Kerr modes with pair hopping on an infinite chain of corner-sharing squares

The a are boson annihilation operators, with no limit on the numbers n = a†a. H is the sum of h over all shifts of the site numbers by multiples of 3. Enclose the ground-state energy per cell, e₀, for
  (a) h = −4a₁†a₁ + 2a₂†a₂ + 2a₃†a₃ + 5a₁†²a₁² + 5a₂†²a₂² + 5a₃†²a₃² − (12a₁ + 12a₂ + 12a₃ + a₂†²a₁² + a₃†²a₁² + a₄†²a₂² + a₄†²a₃² + h.c.)
  (b) h = 6a₁†a₁ + 6a₂†a₂ + 6a₃†a₃ + 5a₁†²a₁² + 5a₂†²a₂² + 5a₃†²a₃² − (8a₁ + 12a₂ + 12a₃ + a₂†²a₁² + a₃†²a₁² + a₄†²a₂² + a₄†²a₃² + h.c.)
  (c) h = 2a₁†a₁ + 4a₂†a₂ + 4a₃†a₃ + 5a₁†²a₁² + 7a₂†²a₂² + 7a₃†²a₃² − (12a₁ + 3a₂ + 3a₃ + a₂†²a₁² + a₃†²a₁² + a₄†²a₂² + a₄†²a₃² + h.c.)
  (d) h = 6a₁†a₁ + 6a₂†a₂ + 6a₃†a₃ + 5a₁†²a₁² + 6a₂†²a₂² + 6a₃†²a₃² − (4a₁ + 3a₂ + 3a₃ + a₂†²a₁² + a₃†²a₁² + a₄†²a₂² + a₄†²a₃² + h.c.)

Bounds are rounded outwards (lower ones down, upper ones up). Percentages come from the rounded numbers as printed.

(a) With |A|² = A†A, put each term that changes the n's into a square:
  (1/2)|a₁² − 2a₂²|² = (1/2)a₁†²a₁² + 2a₂†²a₂² − (a₂†²a₁² + h.c.)
  (1/2)|a₁² − 2a₃²|² = (1/2)a₁†²a₁² + 2a₃†²a₃² − (a₃†²a₁² + h.c.)
  (1/6)|3a₂² − 2a₄²|² = (3/2)a₂†²a₂² + (2/3)a₄†²a₄² − (a₄†²a₂² + h.c.)
  (1/6)|3a₃² − 2a₄²|² = (3/2)a₃†²a₃² + (2/3)a₄†²a₄² − (a₄†²a₃² + h.c.)
  (4/5)|−5 + 3a₁|² = 20 + (36/5)a₁†a₁ − (12a₁ + h.c.)
  2|−3 + 2a₂|² = 18 + 8a₂†a₂ − (12a₂ + h.c.)
  2|−3 + 2a₃|² = 18 + 8a₃†a₃ − (12a₃ + h.c.)
Since a†²a² = n(n − 1), what is left, up to shifts, is −56 and a function of each whole number n:
  (8/3)n₁(n₁ − 1) − (56/5)n₁ ≥ −88/5, at n₁ = 3
  (3/2)n₂(n₂ − 1) − 6n₂ ≥ −9, at n₂ = 2
  (3/2)n₃(n₃ − 1) − 6n₃ ≥ −9, at n₃ = 2
The squares are nonnegative, so adding all this gives e₀ ≥ −458/5 = −91.6.

For an upper bound, take coherent states with α = (1.6, 1.4, 1.4) in every cell, which replace each a and a† by its α. Then ⟨h⟩ = −4·2.56 + 2·1.96 + 2·1.96 + 5·6.5536 + 5·3.8416 + 5·3.8416 − 24·1.6 − 24·1.4 − 24·1.4 − 2·5.0176 − 2·5.0176 − 2·5.0176 − 2·5.0176 = −76.9568.

Hence −91.6 ≤ e₀ ≤ −76.9568, a gap of 19% of the trial energy's depth below the vacuum (at 0).

(b) Take
  |a₁² − a₂²|² = a₁†²a₁² + a₂†²a₂² − (a₂†²a₁² + h.c.)
  |a₁² − a₃²|² = a₁†²a₁² + a₃†²a₃² − (a₃†²a₁² + h.c.)
  |a₂² − a₄²|² = a₂†²a₂² + a₄†²a₄² − (a₄†²a₂² + h.c.)
  |a₃² − a₄²|² = a₃†²a₃² + a₄†²a₄² − (a₄†²a₃² + h.c.)
  8|−1 + a₁|² = 8 + 8a₁†a₁ − (8a₁ + h.c.)
  12|−1 + a₂|² = 12 + 12a₂†a₂ − (12a₂ + h.c.)
  12|−1 + a₃|² = 12 + 12a₃†a₃ − (12a₃ + h.c.)
What is left, up to shifts, is −32 and
  n₁(n₁ − 1) − 2n₁ ≥ −2, at n₁ = 1
  3n₂(n₂ − 1) − 6n₂ ≥ −6, at n₂ = 1
  3n₃(n₃ − 1) − 6n₃ ≥ −6, at n₃ = 1
So e₀ ≥ −46.

For an upper bound, take coherent states with α = (1, 1, 1) in every cell. Then ⟨h⟩ = 6 + 6 + 6 + 5 + 5 + 5 − 16 − 24 − 24 − 2 − 2 − 2 − 2 = −39.

Hence −46 ≤ e₀ ≤ −39, a gap of 18% of the trial energy's depth below the vacuum (at 0).

(c) Take
  (1/4)|a₁² − 4a₂²|² = (1/4)a₁†²a₁² + 4a₂†²a₂² − (a₂†²a₁² + h.c.)
  (1/3)|a₁² − 3a₃²|² = (1/3)a₁†²a₁² + 3a₃†²a₃² − (a₃†²a₁² + h.c.)
  (1/3)|3a₂² − a₄²|² = 3a₂†²a₂² + (1/3)a₄†²a₄² − (a₄†²a₂² + h.c.)
  (1/4)|4a₃² − a₄²|² = 4a₃†²a₃² + (1/4)a₄†²a₄² − (a₄†²a₃² + h.c.)
  (3/5)|−5 + 4a₁|² = 15 + (48/5)a₁†a₁ − (12a₁ + h.c.)
  (1/4)|−3 + 4a₂|² = 9/4 + 4a₂†a₂ − (3a₂ + h.c.)
  (1/4)|−3 + 4a₃|² = 9/4 + 4a₃†a₃ − (3a₃ + h.c.)
What is left, up to shifts, is −39/2 and
  (23/6)n₁(n₁ − 1) − (38/5)n₁ ≥ −38/5, at n₁ = 1
  nothing on site 2
  nothing on site 3
So e₀ ≥ −271/10 = −27.1.

For an upper bound, take coherent states with α = (1.2, 0.6, 0.6) in every cell. Then ⟨h⟩ = 2·1.44 + 4·0.36 + 4·0.36 + 5·2.0736 + 7·0.1296 + 7·0.1296 − 24·1.2 − 6·0.6 − 6·0.6 − 2·0.5184 − 2·0.5184 − 2·0.5184 − 2·0.5184 = −22.2048.

Hence −27.1 ≤ e₀ ≤ −22.2048, a gap of 22% of the trial energy's depth below the vacuum (at 0).

(d) Take
  |a₁² − a₂²|² = a₁†²a₁² + a₂†²a₂² − (a₂†²a₁² + h.c.)
  |a₁² − a₃²|² = a₁†²a₁² + a₃†²a₃² − (a₃†²a₁² + h.c.)
  |a₂² − a₄²|² = a₂†²a₂² + a₄†²a₄² − (a₄†²a₂² + h.c.)
  |a₃² − a₄²|² = a₃†²a₃² + a₄†²a₄² − (a₄†²a₃² + h.c.)
  (2/3)|−2 + 3a₁|² = 8/3 + 6a₁†a₁ − (4a₁ + h.c.)
  (3/2)|−1 + 2a₂|² = 3/2 + 6a₂†a₂ − (3a₂ + h.c.)
  (3/2)|−1 + 2a₃|² = 3/2 + 6a₃†a₃ − (3a₃ + h.c.)
What is left, up to shifts, is −17/3 and
  n₁(n₁ − 1) ≥ 0, at n₁ = 0
  4n₂(n₂ − 1) ≥ 0, at n₂ = 0
  4n₃(n₃ − 1) ≥ 0, at n₃ = 0
So e₀ ≥ −17/3 ≥ −5.6667.

For an upper bound, take coherent states with α = (0.6, 0.4, 0.4) in every cell. Then ⟨h⟩ = 6·0.36 + 6·0.16 + 6·0.16 + 5·0.1296 + 6·0.0256 + 6·0.0256 − 8·0.6 − 6·0.4 − 6·0.4 − 2·0.0576 − 2·0.0576 − 2·0.0576 − 2·0.0576 = −5.0256.

Hence −5.6667 ≤ e₀ ≤ −5.0256, a gap of 13% of the trial energy's depth below the vacuum (at 0).